A nuclear rotor with two frozen quasiparticles at spin 21: bounds from sums of squares

A rigid core with rotational constants a_k = 6, 1, 3 carries a fixed angular momentum j = (11/2, 0, 13/2). Its energy is Σ a_k (S_k − j_k)², less the constant 308.25. On the 43 states of S = 21, with [S_x, S_y] = iS_z,
H = 6 S_x² + S_y² + 3 S_z² − 66 S_x − 39 S_z.
Bound the lowest eigenvalue E.

Bounds are rounded outwards (lower ones down, upper ones up). Gaps and percentages come from the printed numbers, unless stated otherwise.

A coherent state along the unit vector n has ⟨S_x²⟩ = 430.5 n_x² + 10.5, so ⟨H⟩ = 2583 n_x² + 430.5 n_y² + 1291.5 n_z² − 1386 n_x − 819 n_z + 105. At n = (0.32, √0.6672, 0.48), E ≤ 117.66. At the unrounded minimum the curvatures of ⟨H⟩/S are 60.260 and 186.94, so harmonic fluctuations would lower its 117.626 by (√186.94 − √60.260)²/4, to 108.894 (uncertified). With m the projection on the unrounded best n, the states m = 20 and 19 lie 124 and 243 above m = 21, and |⟨21|H|19⟩| ≈ 45.3. Mixing m ≥ 19 gives E ≤ 109.398, m ≥ 17 gives E ≤ 108.432, m ≥ 13 gives E ≤ 108.212 and m ≥ 5 gives E ≤ 108.200.

Berezin–Lieb. H is an integral over coherent-state projectors, which resolve the identity, of a function found by S_x → 22 n_x and S_x² → 22·22.5 n_x² − 11. So E is at least that function's minimum on the sphere. The function is 2970 n_x² + 495 n_y² + 1485 n_z² − 1452 n_x − 858 n_z − 110. Adding −495 (n² − 1) and completing squares, E ≥ −110 + 495 − 726²/2475 − 429²/990 ≥ −13.86.

Real squares. Adding −1 times the Casimir S_x² + S_y² + S_z² = 462 gives H − 462 = 5 S_x² + 2 S_z² − 66 S_x − 39 S_z. Completing each square, E ≥ 462 − 33²/5 − 19.5²/2 ≥ 54.07. Equality would need the sharp values S_x = 6.6 and S_z = 9.75, against ΔS_x ΔS_y ≥ |⟨S_z⟩|/2 = 4.875.

Complex squares are positive too, and bring in the commutators:
A = 5.002 S_x + 0.1 iS_y − 33, A†A = 25.020004 S_x² + 0.01 S_y² − 330.132 S_x − 0.5002 S_z + 1089,
B = 2.002 S_z − 19.45, B†B = 4.008004 S_z² − 77.8778 S_z + 378.3025.
With −0.998 times the Casimir,
H − 461.076 = 5.002 S_x² + 0.002 S_y² + 2.002 S_z² − 66 S_x − 39 S_z = A†A/5.002 + B†B/2.002 + r S_y² − 33²/5.002 − 19.45²/2.002,
where r = 0.002 − 0.1²/5.002 ≈ 8.0×10⁻⁷ > 0. So E ≥ 461.076 − 33²/5.002 − 19.45²/2.002 ≥ 54.40.

Diagonalization gives E ≤ 108.181, which is about 9.45 below the best coherent state's 117.626. Gaps are shares of that 9.45. The ground state's unrounded moments give ⟨A†A/5.002⟩ ≈ 26, ⟨B†B/2.002⟩ ≈ 28 and ⟨r S_y²⟩ ≈ 0.00023. The harmonic estimate is too high by 7.5%. The best sums of squares of polynomials of degree d in the spin give these bounds, beside the (uncertified) moments of their dual solutions. Each row has its own certificate, which isn't printed, so d = 1 can beat the rounded squares above.
d | operators | E ≥ | gap | ⟨S_x²⟩ | ⟨S_y²⟩ | ⟨S_z²⟩ | ⟨S_x⟩ | ⟨S_z⟩ | time
1 | 4 | 54.508 | 568% | 43.58 | 323.81 | 94.60 | 6.60 | 9.72 | 20 ms
2 | 9 | 106.727 | 15% | 50.02 | 290.98 | 121.00 | 6.73 | 10.34 | 50 ms
3 | 16 | 108.051 | 1.4% | 50.42 | 292.28 | 119.30 | 6.73 | 10.27 | 0.1 s
4 | 25 | 108.163 | 0.19% | 50.44 | 292.70 | 118.86 | 6.73 | 10.25 | 0.4 s
exact | – | 108.180 | – | 50.45 | 292.77 | 118.78 | 6.73 | 10.25 | –

For other spins, with the linear terms multiplied by S/21, the energy, that scale and each method's gap are below. The row S = 21 uses the figures above, and the others unrounded ones.
S | E ≤ | scale | Berezin–Lieb | real squares | d = 1 | d = 2
5 | 17.19 | 4.62 | 639% | 223% | 215% | 1.7%
21/2 | 44.61 | 5.81 | 1064% | 445% | 438% | 17%
21 | 108.19 | 9.45 | 1291% | 573% | 568% | 15%
42 | 283.47 | 18.2 | 1325% | 601% | 598% | 7.6%
84 | 832.37 | 35.8 | 1338% | 613% | 612% | 3.7%